The spin of six strongly repelling electrons on a seven-site cluster with 12 bonds

The seven sites have one orbital each, and the 12 bonds are 1–2–…–7, 1–5, 1–7, 2–6, 3–6, 4–7 and 5–7. The Hamiltonian is H = −t Σ hᵢⱼ + U Σ nᵢ↑nᵢ↓, where hᵢⱼ = Σσ (c†ᵢσ cⱼσ + h.c.) hops along a bond. Here t = −1, so energies are in units of |t|.

This finite Hubbard model holds six electrons, and E(S) is its lowest energy with total spin S. Which spin does the ground state have at large U, and from which U on can that be proved?

Each U that suffices for the proof is rounded up, as are bounds marked ≤, and any U up to which a trial state wins is rounded down. Ratios and percentages come from the printed numbers.

The one-electron levels are −2.50366, −1.61803, −1, −0.19137, 0.61803, 1.19137 and 3.50366. The fully polarized state fills the lowest six, for an energy of −3.5037 at any U. There is one hole, and the product of the matrix elements −t is positive around every loop, so Nagaoka's theorem puts that state among the lowest at U = ∞. Let T be the hopping, P project on states with no doubly occupied site, and Q = 1 − P. At U = ∞ only PTP is left.

S | multiplets in P | in Q | lowest of T | lowest of PTP
0 | 35 | 455 | −10.2434 | −3.0072
1 | 63 | 525 | −9.4348 | −3.2079
2 | 35 | 105 | −7.1987 | −3.3472
3 | 7 | 0 | −3.5037 | −3.5037

The septet wins at U = ∞, and since that state feels no repulsion, its energy E* ≈ −3.5037 is an upper bound at every U. For another spin, let γ be the height of PTP above E*, and κ the depth of T below E*, so that Q(H − E*)Q ≥ U − κ. With B = QTP, the Schur complement shows that this spin lies above E* once U > κ + ‖B(PTP − E*)⁻¹B†‖, and more crudely once U > κ + ‖B‖²/γ. For S = 1 the crude value is about 5.9311 + 22.70/0.2958. Keeping all of QHQ gives the exact U at which the spin passes E*. Each value is rounded up and verified (0.5 s in all), and covers every larger U.

S | κ | γ | ‖B‖² | U that suffices: crude | with the resolvent | with all of QHQ
0 | 6.7397 | 0.4965 | 25.25 | 57.6 | 33 | 25.6
1 | 5.9311 | 0.2958 | 22.70 | 82.7 | 44.1 | 37.8
2 | 3.6950 | 0.1565 | 15.33 | 102 | 38 | 33.9

So the ground state is a septet for every U ≥ 37.8. The crude test asks for 2.7 times that, and the resolvent for 1.17 times. The limit is set by S = 1, although S = 2 comes closer at U = ∞. Trial states show where full polarization fails. Moving the top electron to the lowest orbital with its spin reversed gains 3.6950, and costs U times the double occupancy Σ⟨nᵢ↑⟩⟨nᵢ↓⟩ = 2×0.853×0.163 + 2×0.614×0.068 + 2×0.663×0.141 + 0.739×0.257 ≈ 0.738. A Gutzwiller factor g on the doubly occupied amplitudes trades one for the other.

g | ⟨T⟩ − E* ≤ | double occupancy ≤ | beats E* for U <
1 | −3.6950 | 0.73790 | 5.00
0.7 | −3.5183 | 0.57974 | 6.06
0.5 | −3.0097 | 0.41308 | 7.28
0.3 | −1.8690 | 0.20216 | 9.24
0.2 | −1.0083 | 0.10122 | 9.96
0.1 | −0.0153 | 0.02739 | 0.55
0.05 | 0.4909 | 0.00699 | never

The best state with one reversed spin beats E* up to U = 33.8, and one with S = 1 up to 37.7. The threshold for full polarization therefore lies between 37.7 and 37.8. The table's best Gutzwiller state gets to 26% of the latter. Uncertified values of E(S) − E*, for the spins that depend on U, are:

U | S = 0 | S = 1 | S = 2
1 | −5.396 | −4.925 | −2.997
2 | −4.243 | −4.068 | −2.392
5 | −2.402 | −2.308 | −1.195
10 | −1.101 | −1.053 | −0.466
20 | −0.208 | −0.326 | −0.118
50 | 0.276 | 0.083 | 0.052
100 | 0.386 | 0.199 | 0.105

Other electron numbers N < 7 go the same way.

N | E* | other S | κ | γ | ‖B‖² | U with the resolvent | with all of QHQ
2 | −4.2511 (S = 0) | 1 | −0.1294 | 0.1294 | 0.00 | 0 | 0
3 | −5.3298 (S = 1/2) | 3/2 | −0.2081 | 0.2081 | 0.00 | 0 | 0
4 | −5.5952 (S = 0) | 1 | 2.0302 | 0.0813 | 17.23 | 85.5 | 81
4 | the same | 2 | −0.2821 | 0.2821 | 0.00 | 0 | 0
5 | −5.1653 (S = 1/2) | 3/2 | 2.6514 | 0.0914 | 16.76 | 63.1 | 58.3
5 | the same | 5/2 | −0.4703 | 0.4703 | 0.00 | 0 | 0